24 spin-polarized fermions on Haldane's sphere at 2l = 35 with Gaussian repulsion in the n = 1 level

N = 24 spin-polarized fermions share the 36 orbitals of one Landau level on a sphere, a finite shell with l = 35/2. That is one flux quantum below the value 2l = (3/2) N of the conjugate Laughlin ν = 2/3 state. With n_m the number of pairs of angular momentum 2l − m (m odd), and Haldane's pseudopotentials V_m as coefficients,
H = 0.629 n₁ + 0.485 n₃ + 0.375 n₅ + 0.291 n₇ + 0.227 n₉ + 0.179 n₁₁ + 0.143 n₁₃ + 0.115 n₁₅ + 0.094 n₁₇ + 0.078 n₁₉ + 0.065 n₂₁ + 0.056 n₂₃ + 0.049 n₂₅ + 0.044 n₂₇ + 0.04 n₂₉ + 0.037 n₃₁ + 0.036 n₃₃ + 0.035 n₃₅.
These are the rounded values for exp(−r²/18) in the n = 1 Landau level, with r the chord in magnetic lengths ℓ and radius √(33/2). There is no neutralizing background. Bound the ground-state energy E.

Bounds are rounded outwards (lower ones down, upper ones up), and the certificate's constant down. Gaps come from the printed numbers.

The 18 numbers n_m ≥ 0 sum to 276. Spread evenly over the pair states they give 69.448, the mean energy of all 1.2×10⁹ states. The occupations 001111111111110000000011111111111100 of the L_z orbitals give E ≤ 67.807. An unrestricted determinant (1 s) gives E ≤ 67.680. Gaps to the best upper bound are given as shares of the 1.768 gained below that mean.

Minimizing ⟨H⟩ over mean n_m, under conditions that every state obeys, bounds E from below. The rank-k density multipole has the square G_k = 24 + 2 Σ R_k(m) n_m ≥ 0, where the 6j symbol in R_k(m) = 36(−1)^m{35/2 35/2 35−m; 35/2 35/2 k} makes it a polynomial in x = (35 − m)(36 − m)/647.5 − 1: R₁ = x, R₂ = (3885 x² + 6 x − 1295)/2584. The twelve holes form h_m = n_m − (1/3) w_m ≥ 0 pairs in a channel of w_m states, so n₁ ≥ 23, n₃ ≥ 65/3, n₅ ≥ 61/3 and so on.
With G₁ alone, the minimum 51.916 has n₉ = 890/17 and n₁₁ ≈ 223.65, where R₁ ≈ 0.084, −0.073 and G₁ = 0. Dually, with rounded multipliers, every V_m ≥ 0.2013 + 0.3047 R₁, and Σ R_k n_m ≥ −12, so E ≥ 276·0.2013 − 12·0.3047 ≥ 51.902.
With G₁ and G₂ alone, the minimum 64.440 has n₅ ≈ 18.98, n₇ ≈ 188.78 and n₃₅ ≈ 68.24, where R₂ ≈ −0.214, −0.404, 1.000 and G₁ = G₂ = 0. Dually, again with rounded multipliers, every V_m ≥ 0.2533 + 0.3372 R₁ + 0.1189 R₂, so E ≥ 276·0.2533 − 12·0.4561 ≥ 64.437.
With G₁, …, G₃ alone, the minimum 67.249 has n₃ ≈ 83.70, n₅ ≈ 3.72, n₉ ≈ 80.27 and n₂₁ ≈ 108.31, where R₃ ≈ −0.317, −0.450, −0.129, 0.246 and G₁ = G₂ = G₃ = 0.
With G₁, …, G₄ alone, the minimum 67.311 has n₁ ≈ 21.88, n₃ ≈ 46.03, n₉ ≈ 111.16, n₂₁ ≈ 85.92 and n₃₁ ≈ 11.02, where R₄ ≈ −0.082, −0.434, 0.348, −0.428, 0.710 and G₁ = G₂ = G₃ = G₄ = 0.
Each row gives the bound, and the multipole that its minimum violates most, both from unrounded n_m.
conditions | E ≥ | gap | worst multipole | time
G_k, k ≤ 1 | 51.916 | 892% | G₂ = −248 | <1 ms
G_k, k ≤ 2 | 64.440 | 183% | G₃ = −260 | <1 ms
G_k, k ≤ 3 | 67.249 | 24% | G₁₅ = −88 | 1 ms
G_k, k ≤ 4 | 67.311 | 21% | G₁₂ = −64 | 2 ms
G_k, k ≤ 5 | 67.311 | 21% | G₁₂ = −64 | 2 ms
G_k, k ≤ 6 | 67.329 | 20% | G₇ = −85 | 2 ms
G_k, k ≤ 8 | 67.346 | 19% | G₁₂ = −52 | 3 ms
G_k, k ≤ 10 | 67.347 | 19% | G₁₂ = −55 | 7 ms
G_k, k ≤ 12 | 67.356 | 18% | G₁₅ = −48 | 9 ms
G_k, k ≤ 16 | 67.369 | 18% | G₂₄ = −26 | 20 ms
G_k, k ≤ 20 | 67.372 | 17% | G₂₁ = −33 | 20 ms
G_k, k ≤ 28 | 67.379 | 17% | G₃₂ = −12 | 60 ms
G_k, k ≤ 35 | 67.383 | 17% | all ≥ 0 | 60 ms
all G_k, holes | 67.387 | 17% | all ≥ 0 | 70 ms
Onsager's choice, subtracting the potential's own multipole expansion, gives 67.246 (gap 25%).

A rounded certificate for the full linear program subtracts
0.17 G₁ + 0.0657 G₂ + 0.0121 G₃ + 0.0005 G₄ + 0.0001 G₆ + 0.0001 G₁₂ + 0.0003 G₁₅ + 0.0002 G₂₁ + 0.0001 G₂₄ + 0.0006 G₃₂ + 0.0005 h₁₃ + 0.0002 h₁₅ + 0.0001 h₂₇ + 0.0007 h₂₉ + 0.0006 h₃₁ + 0.0009 h₃₃
from H, leaving the constant −5.975667 and pair energies ≥ 0.265749. So E ≥ 276·0.265749 − 5.975667 ≥ 67.371. The best trial state's excess of 0.309 over that sits, by unrounded values, in G₂ (39%), G₁ (36%) and G₃ (13%), with the other 12% in smaller terms. The unrounded certificate, which isn't printed, proves the stronger 67.387.

For cubic O, O†O + OO† has no three-body part, so it constrains the n_m too. Its positivity for O = a†a†a† (T1: 48 blocks up to 6×6, 0.1 s) leaves the bound as it is. Adding O = a†a†a (T2: 52 blocks up to 18×18, 0.4 s) gives 67.422 (gap 15%). In all, 67.422 ≤ E ≤ 67.680, with the lower bound from the run with T2, whose own certificate isn't printed.

The mean n_m for m ≤ 19 at each optimum, and the structure factor from all the unrounded n_m (uncertified):
m | x | spread evenly | linear program | + T1, T2 | best trial
1 | 0.84 | 30.23 | 23.24 | 23.31 | 25.22
3 | 0.63 | 28.48 | 31.21 | 30.53 | 28.72
5 | 0.44 | 26.72 | 25.31 | 29.01 | 28.97
7 | 0.25 | 24.97 | 26.50 | 26.34 | 26.19
9 | 0.08 | 23.22 | 33.28 | 23.81 | 23.44
11 | −0.07 | 21.47 | 20.23 | 21.28 | 21.31
13 | −0.22 | 19.71 | 15.00 | 19.06 | 19.43
15 | −0.35 | 17.96 | 13.67 | 17.50 | 17.69
17 | −0.47 | 16.21 | 12.33 | 16.15 | 16.17
19 | −0.58 | 14.46 | 11.31 | 14.82 | 14.81
G_k/24 for k = 1, …, 12, linear program: 0, 0, 0, 0, 1.45, 0, 0.17, 1.34, 0.44, 0.54, 0.32, 0.
+ T1, T2: 0.00, 0.004, 0.03, 0.22, 0.67, 0.61, 0.62, 0.62, 0.53, 0.47, 0.42, 0.37.
Best trial: 0.03, 0.08, 0.14, 0.27, 0.63, 0.55, 0.53, 0.49, 0.43, 0.44, 0.43, 0.41.

Adding ⟨H⟩ ≤ 67.68 and extremizing each quantity proves that every ground state has 23.00 ≤ ⟨n₁⟩ ≤ 31.52, 21.66 ≤ ⟨n₃⟩ ≤ 37.61, 0.54 ≤ ⟨G₅⟩ ≤ 31.89 and G₁ ≤ 1.52. As L(L + 1) = 323.75 G₁, its angular momentum is L ≤ 21, out of a possible 144.